Temple's inequality by Wick ordering in two dimensions

A particle in two dimensions has H = −∇² + V with V = x⁴ − x³y + y⁴/4 + x² (ħ²/2m = 1). E₀ is its lowest energy. Enclose E₀ from the mean and variance of H in a Gaussian.

Bounds are rounded outwards (lower ones down, upper ones up), and energy variances are rounded up. Gaps and percentages come from the rounded numbers as printed.

The ground state is unchanged by every reversal of coordinates that keeps V; let E₁ be the next such level. With V₀ = x² + y²,
  V − V₀ = (x² − xy/2 − y²/6)² + (2/9)(−3xy/8 + y² − 9/4)² + (5/96)(xy − 18/5)² − 9/5
V₀'s first such excited state is the one that grows as x² times its Gaussian, at 1 + 1 + 2 + 2 = 6, so E₁ ≥ 6 − 9/5 = 21/5 = ρ. If E₁ ≥ ρ, then (H − E₀)(H − ρ) ≥ 0, so a state of mean energy η < ρ and variance σ² gives Temple's bounds η − σ²/(ρ − η) ≤ E₀ ≤ η.

If a Gaussian φ² gives x the variance α, the Wick powers :x²: = x² − α, :x³: = x³ − 3αx and :x⁴: = x⁴ − 6αx² + 3α² are orthogonal, with ⟨(:xⁿ:)²⟩ = n!αⁿ. Mixed powers are their products. In them, the constant term of Hφ/φ is η and the rest gives σ².

Take φ = e^(−x² − y²/2), with variances (1/4, 1/2). Then
  Hφ/φ = x⁴ − x³y + y⁴/4 − 3x² − y² + 3
    = :x⁴: − :x³y: + (1/4):y⁴: − (3/2):x²: − (3/4):xy: − (1/4):y²: + 17/8
  σ² = (3/32) + (3/64) + (1/4)²(3/2) + (3/2)²(1/8) + (3/4)²(1/8) + (1/4)²(1/2) ≤ 0.618
with 46% of that from :x²:. So η = 17/8 and E₀ ≥ 17/8 − 0.618/(21/5 − 17/8) = 30331/16600 > 1.827.

Take φ = e^(−7x²/8 − y²/2), with variances (2/7, 1/2). Then
  Hφ/φ = x⁴ − x³y + y⁴/4 − 33x²/16 − y² + 11/4
    = :x⁴: − :x³y: + (1/4):y⁴: − (39/112):x²: − (6/7):xy: − (1/4):y²: + 1641/784
  σ² = (384/2401) + (24/343) + (1/4)²(3/2) + (39/112)²(8/49) + (6/7)²(1/7) + (1/4)²(1/2) ≤ 0.48
with 33% of that from :x⁴:. So η = 1641/784 and E₀ ≥ 1641/784 − 0.48/(21/5 − 1641/784) > 1.865.

So 1.865 ≤ E₀ ≤ 2.094, a gap of 11% of the zero-point energy. Numerically (uncertified) E₀ ≈ 2.0269. On the same scale the lower bounds 1.827 and 1.865 miss it by 9.9% and 8.0%, and the upper bounds 2.125 and 2.094 by 4.8% and 3.3%.